Quantum free energy of a fourfold warped Mexican hat at T = 1/3

With ħ and Boltzmann's constant 1, H = (p_x² + p_y²)/2 + V on the whole plane, and V = −2x² − 2y² + (1/2)(x² + y²)² + x²y². Bound F = −T ln Z, where Z = tr e^(−H/T).

Bounds are rounded outwards (lower ones down, upper ones up), and the gaps between them come from the printed numbers, unless stated otherwise.

Expanded, V = (1/2)x⁴ + 2x²y² + (1/2)y⁴ − 2x² − 2y².

Take a Gaussian state centred at 0 with covariances [1/2, 0; 0, 1/2] in position and [3/5, 0; 0, 3/5] in momentum. By Wick, ⟨x⁴⟩ = 3/4, ⟨x²y²⟩ = 1/4, ⟨y⁴⟩ = 3/4, ⟨x²⟩ = 1/2 and ⟨y²⟩ = 1/2, so ⟨H⟩ = 3/5 + 3/8 + 1/2 + 3/8 − 1 − 1 = −3/20. The covariances' product has eigenvalues (n + ½)² = 3/10, 3/10, and those Bose occupations give the entropy S = Σ[(n + 1)ln(n + 1) − n ln n] ≈ 0.3881. Any state has ⟨H⟩ − TS ≥ F (Gibbs–Bogoliubov), so F ≤ −0.2793.

Oscillator states |n,m⟩ of frequencies 9/8 and 9/8 have ⟨H⟩ = (16/27)n² + (128/81)nm + (16/27)m² + (217/1296)n + (217/1296)m − 295/1296, whose lowest values are −0.228, 0.532, 0.532, 2.478, 2.478, 2.873. By Peierls's inequality their Boltzmann factors sum to at most Z, so all those with n, m ≤ 17 together give F ≤ −0.2898.

From below, V = (1/5)x² + (1/5)y² − 121/50 + P with P = (1/2)(x² + y² − 11/5)² + (xy)² ≥ 0. Dropping P lowers every level, and leaves a harmonic well with floor −121/50 and ω² = 2/5, 2/5. The floor plus Σ T ln(2 sinh(ω/2T)), about −2.42000 + 0.26207 + 0.26207, gives F ≥ −1.8959.

Golden–Thompson, tr e^(A+B) ≤ tr e^A e^B, puts F above its classical value: Z ≤ (T/2π) ∫e^(−V/T). The first factor is 0.05305, and interval arithmetic puts the integral at most 735.6, so F ≥ −1.2214.

Jensen's inequality for paths about their centroid (Feynman–Hibbs) smears V with variance 1/(12T) = 1/4 into (1/2)x⁴ + 2x²y² + (1/2)y⁴ − (3/4)x² − (3/4)y² − 11/16. The same formula then bounds Z from below, with an integral of at least 57.24, so F ≤ −0.3702.

Another split, picked for its gap in a larger basis, is V = 2x² + 2y² − 8 + P with P = (1/2)(x² + y² − 4)² + (xy)². Now keep P, and let Π project on the harmonic well's states of few quanta. The levels of ΠHΠ bound F from above. Replacing P by the smaller PΠ(ΠPΠ)⁻¹ΠP (Bazley–Fox) bounds it from below, and changes only finitely many harmonic levels, so the rest sum exactly. Gaps are relative to the estimated mean energy above V's minimum, Δ ≈ 1.66.
quanta | states | F ≥ | F ≤ | gap/Δ | time
1 | 3 | −2.562 | 0.224 | 168% | <0.01 s
2 | 6 | −1.160 | −0.426 | 44% | <0.01 s
4 | 15 | −0.588 | −0.540 | 2.9% | <0.01 s
6 | 28 | −0.5707 | −0.5612 | 0.57% | <0.01 s
8 | 45 | −0.5680 | −0.5662 | 0.11% | <0.01 s
12 | 91 | −0.567377 | −0.567312 | 0.0039% | 0.02 s
16 | 153 | −0.5673581 | −0.5673555 | 0.00016% | 0.05 s
22 | 276 | −0.5673574 | −0.5673572 | 1.2×10⁻⁵% | 0.2 s
With 28 states the first levels lie in [−0.491, −0.487], [0.19, 0.23], [0.19, 0.23], [1.03, 1.07], [1.69, 1.71], [2.09, 2.16]. With the first split, 45 states would leave an unrounded gap of 12% of Δ. That split's harmonic bound beats the first row's lower bound.

These are the bounds on F over a range of temperatures, with each simple method's parameters chosen anew.
T | harmonic: F ≥ | classical: F ≥ | 276 states | Gaussian: F ≤ | Peierls: F ≤ | Hibbs: F ≤
2/3 | −2.370 | −1.359 | [−0.913, −0.912] | −0.515 | −0.596 | −0.843
1/3 | −1.896 | −1.222 | [−0.568, −0.567] | −0.279 | −0.289 | −0.370
1/6 | −1.776 | −1.365 | [−0.496, −0.495] | −0.250 | −0.250 | −0.089
1/12 | −1.759 | −1.562 | [−0.491, −0.490] | −0.250 | −0.250 | 1.565